Bottom of the lowest band, from local energies, in a monoclinic lattice with space group P2₁/m

A particle in the infinite continuum has H = −∇² + V, where

V = −0.3 C₁ + 0.5 C₂ + 0.5 C₃
C₁ = cos x
C₂ = cos z
C₃ = sin x sin y

The coordinates are the phases bᵢ·r of the cell's reciprocal basis, so ∇² = ∂x² + 0.5∂x∂z + 1.25∂y² + 1.5∂z², with energies in units of ħ²b₁²/2m. Reciprocal vectors G = (h, j, l) have integer entries, and |G|² = h² + 0.5hl + 1.25j² + 1.5l². Bound the least energy E₀, which is measured from V's mean.

Bounds are rounded outwards (lower ones down, upper ones up). Percentages come from the printed numbers.

Term by term V ≥ −(0.3×1 + 0.5×1 + 0.5×1) = −1.3, and subdividing the cell proves V ≥ v = −1.09. To improve on E₀ ≥ −1.09, write H = (∇ + ∇S)†·(∇ + ∇S) + ε, with S real and periodic. Here ε = V + ∇²S − |∇S|² is the local energy of exp(−S). The first term is nonnegative and annihilates exp(−S), so min ε ≤ E₀ ≤ max ε (Barta).

Build S from C₁, C₂ and C₃. Each symmetrized wave C below has −∇²C = tC, so its coefficient in ∇Cᵢ·∇Cⱼ is that in CᵢCⱼ times (tᵢ + tⱼ − t)/2.

wave | t | size at most
C₁ | 1 | 1
C₂ | 1.5 | 1
C₃ | 2.25 | 1
C₄ = cos(x − z) | 2 | 1
C₅ = cos(x + z) | 3 | 1
C₆ = sin(x − z) sin y | 3.25 | 1
C₇ = cos 2x | 4 | 1
C₈ = sin(x + z) sin y | 4.25 | 1
C₉ = cos 2y | 5 | 1
C₁₀ = sin 2x sin y | 5.25 | 1
C₁₁ = cos 2z | 6 | 1
C₁₂ = cos 2x cos 2y | 9 | 1

C₁² = 1/2 + (1/2) C₇, so |∇C₁|² = 1/2 − (1/2) C₇
C₁C₂ = (1/2) C₄ + (1/2) C₅, so ∇C₁·∇C₂ = (1/8) C₄ − (1/8) C₅
C₁C₃ = (1/2) C₁₀, so ∇C₁·∇C₃ = −(1/2) C₁₀
C₂² = 1/2 + (1/2) C₁₁, so |∇C₂|² = 3/4 − (3/4) C₁₁
C₂C₃ = (1/2) C₆ + (1/2) C₈, so ∇C₂·∇C₃ = (1/8) C₆ − (1/8) C₈
C₃² = 1/4 − (1/4) C₇ − (1/4) C₉ + (1/4) C₁₂, so |∇C₃|² = 9/16 − (1/16) C₇ + (1/16) C₉ − (9/16) C₁₂

For S = s₁C₁ + s₂C₂ + s₃C₃, ε has mean −0.5 s₁² − 0.75 s₂² − 0.5625 s₃², and its terms include C₁ times −0.3 − s₁, C₂ times 0.5 − 1.5 s₂ and C₃ times 0.5 − 2.25 s₃.

The coefficients −0.3, 1/3 and 2/9 would make ∇²S cancel V. Tuned for a term-by-term estimate, S = −0.3 C₁ + 0.33 C₂ + 0.22 C₃ gives
ε = −0.1539 + 0.005 C₂ + 0.005 C₃ + 0.02475 C₄ − 0.02475 C₅ − 0.01815 C₆ + 0.048025 C₇ + 0.01815 C₈ − 0.003025 C₉ − 0.066 C₁₀ + 0.081675 C₁₁ + 0.027225 C₁₂.
The waves add up to at most 0.3218 in size, so E₀ ≥ −0.476.

Tuned for the true minimum, S = −0.22 C₁ + 0.26 C₂ + 0.19 C₃ gives
ε = −0.09520625 − 0.08 C₁ + 0.11 C₂ + 0.0725 C₃ + 0.0143 C₄ − 0.0143 C₅ − 0.01235 C₆ + 0.02645625 C₇ + 0.01235 C₈ − 0.00225625 C₉ − 0.0418 C₁₀ + 0.0507 C₁₁ + 0.02030625 C₁₂.
At (π/2, 3π/2, 3π/2), ε ≈ −0.251, and subdivision proves −0.280 ≤ ε ≤ 0.22 everywhere.

Since min ε is concave in S, it can be maximized numerically, and then proved by subdivision. The listed waves join S in order of their terms' sizes in the last ε above. The shortfall is measured from the upper end of −0.149507 ≤ E₀ ≤ −0.149506, which Ritz's method and a Schur complement give in 616 fully symmetric functions (the ground state is positive, so it has that symmetry).

waves in S | rounded coefficients of C₁, C₂, C₃ | E₀ ≥ | relative shortfall | time
C₁, C₂ and C₃ | −0.23, 0.26, 0.19 | −0.277 | 85% | 60 ms
+ C₁₀, C₁₁ | −0.22, 0.31, 0.20 | −0.226 | 51% | 67 ms
+ C₄, C₇, C₁₂ | −0.27, 0.31, 0.21 | −0.187 | 25% | 0.2 s
+ C₅, C₆, C₈, C₉ | −0.27, 0.31, 0.22 | −0.172 | 15% | 0.4 s
+ 12 more from the previous row's ε | −0.29, 0.32, 0.22 | −0.1554 | 3.9% | 0.6 s
+ 24 more from the previous row's ε | −0.29, 0.32, 0.22 | −0.15049 | 0.66% | 1.2 s

The dual of the first row minimizes the energy over densities subject only to the uncertainty relation ⟨−∇²⟩ ≥ (1/4) ⟨C₁⟩²/⟨1/2 − (1/2) C₇⟩ and those for other mixtures of C₁, C₂ and C₃. These means are uncertified:

mean of | relaxed density | ground state
C₁ | 0.41 | 0.27
C₂ | −0.47 | −0.31
C₃ | −0.19 | −0.10
−∇² | 0.18 | 0.14

Second-order perturbation theory gives −0.3²×(1/2)/1 − 0.5²×(1/2)/1.5 − 0.5²×(1/4)/2.25 ≈ −0.1561, which is provably too low, by about 4.4% of |E₀|.